A sum of squares for the transverse-field Ising model on a graph of six sites and eight bonds

Each site has a spin ½ with Pauli matrices X, Y, Z, and a string is a product of these. Enclose the lowest eigenvalue E₀ of
  (a) H = Z₁Z₂ + Z₁Z₃ + 3Z₂Z₃ + 2Z₂Z₄ + 2Z₃Z₅ + 3Z₄Z₅ + Z₄Z₆ + Z₅Z₆ − 5X₁ − 3X₂ − 3X₃ − 3X₄ − 3X₅ − 5X₆
  (b) H = −2Z₁Z₂ − 2Z₁Z₃ − Z₂Z₃ − Z₂Z₄ − Z₃Z₅ − Z₄Z₅ − 2Z₄Z₆ − 2Z₅Z₆ − 4X₁ − 4X₂ − 4X₃ − 4X₄ − 4X₅ − 4X₆

Bounds are rounded outwards (lower ones down, upper ones up). Unless stated otherwise, percentages come from the rounded numbers as printed.

(a) Giving each term its own lowest eigenvalue, E₀ ≥ −36. The aim is to write the energy as a constant plus squares A†A, whose means cannot be negative. H is unchanged by the site permutations (2 3)(4 5) and (1 6)(2 4)(3 5). Average the ground state over the group that these generate, and write ≃ between operators that then have equal means. Then H ≃ 4Z₁Z₂ + 6Z₂Z₃ + 4Z₂Z₄ − 10X₁ − 12X₂. In A†A, two strings with real coefficients leave a cross term only if they commute, and a relative factor i reverses that. Take
  A₁ = 10 + 3Z₂Z₄ + 4Z₄Z₅ − 8X₄ − Z₃Z₄
    A₁² = 190 + 60Z₂Z₄ + 80Z₄Z₅ − 160X₄ − 20Z₃Z₄ + 24Z₂Z₅ − 6Z₂Z₃ − 8Z₃Z₅ ≃ 190 + 52Z₂Z₄ + 74Z₂Z₃ − 160X₂ + 4Z₂Z₅
  A₂ = 5 − 5X₁ + iY₁Z₂ + iY₁Z₃
    A₂†A₂ = 52 − 50X₁ + 10Z₁Z₂ + 10Z₁Z₃ + 2Z₂Z₃ ≃ 52 − 50X₁ + 20Z₁Z₂ + 2Z₂Z₃
Let W = 3A₁² + 8A₂†A₂, and compare it with the energy term by term:
operator | coefficient in W | in 40H
Z₁Z₂ | 8·20 = 160 | 160
Z₂Z₃ | 3·74 + 8·2 = 238 | 240
Z₂Z₄ | 3·52 = 156 | 160
X₁ | 8·(−50) = −400 | −400
X₂ | 3·(−160) = −480 | −480
Z₂Z₅ | 3·4 = 12 | 0
1 | 3·190 + 8·52 = 986 | 0
So 40H ≃ W − 986 + 2Z₂Z₃ + 4Z₂Z₄ − 12Z₂Z₅. As ⟨W⟩ ≥ 0 and no string's mean exceeds 1 in size, E₀ ≥ (−986 − 2 − 4 − 12)/40 = −251/10 = −25.1.

For an upper bound, start from the state with X₁ = X₂ = X₃ = X₄ = X₅ = X₆ = 1. With c = cos θ and s = sin θ, U = exp(iθG/2) has U†PU = cP + i·sPG if P anticommutes with G. Apply U in turn for
  G = Z₄Y₅, c₁ = 15/17, s₁ = −8/17
  G = Y₂Z₃, c₂ = 15/17, s₂ = −8/17
  G = Z₂Y₄, c₃ = 24/25, s₃ = −7/25
  G = Z₃Y₅, c₄ = 24/25, s₄ = −7/25
Only products of the fixed strings have nonzero means in the starting state, so ⟨Z₁Z₂⟩ = ⟨Z₁Z₃⟩ = ⟨Z₄Z₆⟩ = ⟨Z₅Z₆⟩ = 0, ⟨Z₂Z₃⟩ = s₂ = −8/17, ⟨Z₂Z₄⟩ = c₁s₃ = −21/85, ⟨Z₃Z₅⟩ = c₁s₄ = −21/85, ⟨Z₄Z₅⟩ = s₁c₃c₄ + s₂s₃s₄ = −8/17, ⟨X₁⟩ = ⟨X₆⟩ = 1, ⟨X₂⟩ = c₂c₃ = 72/85, ⟨X₃⟩ = c₂c₄ = 72/85, ⟨X₄⟩ = c₁c₃ = 72/85, ⟨X₅⟩ = c₁c₄ = 72/85. This gives ⟨H⟩ = 3·(−8/17) + 2·(−21/85) + 2·(−21/85) + 3·(−8/17) − 5 − 3·(72/85) − 3·(72/85) − 3·(72/85) − 3·(72/85) − 5 = −2038/85 ≤ −23.9764.

Hence −25.1 ≤ E₀ ≤ −23.9764, a gap of 4.7% of the trial energy's depth below the spectrum's mean (at 0). Numerically (uncertified) E₀ ≈ −24.5959, so the upper bound has 55% of the slack. Of the unrounded lower bound's slack in the ground state, in shares rounded to add up, the squares in turn hold 43%, 10%, and the leftover terms 47%.

(b) Term by term, E₀ ≥ −36. Average as before. Then H ≃ −8Z₁Z₂ − 2Z₂Z₃ − 2Z₂Z₄ − 8X₁ − 16X₂. Take
  A₁ = 4 − 3Z₁Z₃ − 3X₁ + 2iZ₁Y₃
    A₁†A₁ = 38 − 24Z₁Z₃ − 24X₁ − 12X₃ − 12Y₁Y₃ ≃ 38 − 24Z₁Z₂ − 24X₁ − 12X₂ − 12Y₁Y₂
  A₂ = 6 − Z₂Z₃ − Z₃Z₅ − 6X₃ − 2iY₁Z₃
    A₂†A₂ = 78 − 12Z₂Z₃ − 12Z₃Z₅ − 72X₃ + 2Z₂Z₅ + 24Y₁Y₃ ≃ 78 − 12Z₂Z₃ − 12Z₂Z₄ − 72X₂ + 2Z₂Z₅ + 24Y₁Y₂
Let W = 2A₁†A₁ + A₂†A₂:
operator | in W | in 6H
Z₁Z₂ | 2·(−24) = −48 | −48
Z₂Z₃ | −12 | −12
Z₂Z₄ | −12 | −12
X₁ | 2·(−24) = −48 | −48
X₂ | 2·(−12) − 72 = −96 | −96
Y₁Y₂ | 2·(−12) + 24 = 0 | 0
Z₂Z₅ | 2 | 0
1 | 2·38 + 78 = 154 | 0
So 6H ≃ W − 154 − 2Z₂Z₅. Thus E₀ ≥ (−154 − 2)/6 = −26.

For an upper bound, take these blocks side by side (unnormalized, with Z = 1 on ↑):
  3|↑↑↑⟩ + 2|↑↑↓⟩ + 2|↑↓↑⟩ + 2|↑↓↓⟩ + 2|↓↑↑⟩ + 2|↓↑↓⟩ + 2|↓↓↑⟩ + 3|↓↓↓⟩ on sites 1, 2 and 3, with ⟨X₁⟩ = ⟨X₂⟩ = ⟨X₃⟩ = 20/21, ⟨Z₂⟩ = ⟨Z₃⟩ = 0, ⟨Z₁Z₂⟩ = ⟨Z₁Z₃⟩ = ⟨Z₂Z₃⟩ = 5/21
  3|↑↑↑⟩ + 2|↑↑↓⟩ + 2|↑↓↑⟩ + 2|↑↓↓⟩ + 2|↓↑↑⟩ + 2|↓↑↓⟩ + 2|↓↓↑⟩ + 3|↓↓↓⟩ on sites 4, 5 and 6, with ⟨X₄⟩ = ⟨X₅⟩ = ⟨X₆⟩ = 20/21, ⟨Z₄⟩ = ⟨Z₅⟩ = 0, ⟨Z₄Z₅⟩ = ⟨Z₄Z₆⟩ = ⟨Z₅Z₆⟩ = 5/21
A term's mean is the product of its parts' means in the blocks. This gives ⟨H⟩ = −2·(5/21) − 2·(5/21) − 5/21 − 5/21 − 2·(5/21) − 2·(5/21) − 4·(20/21) − 4·(20/21) − 4·(20/21) − 4·(20/21) − 4·(20/21) − 4·(20/21) = −530/21 ≤ −25.2380.

Hence −26 ≤ E₀ ≤ −25.2380, a gap of 3.0% of the trial energy's depth below the spectrum's mean (at 0). Numerically E₀ ≈ −25.4635, so the lower bound has 70% of the slack. The squares hold 22%, 22%, and the leftover terms 56%.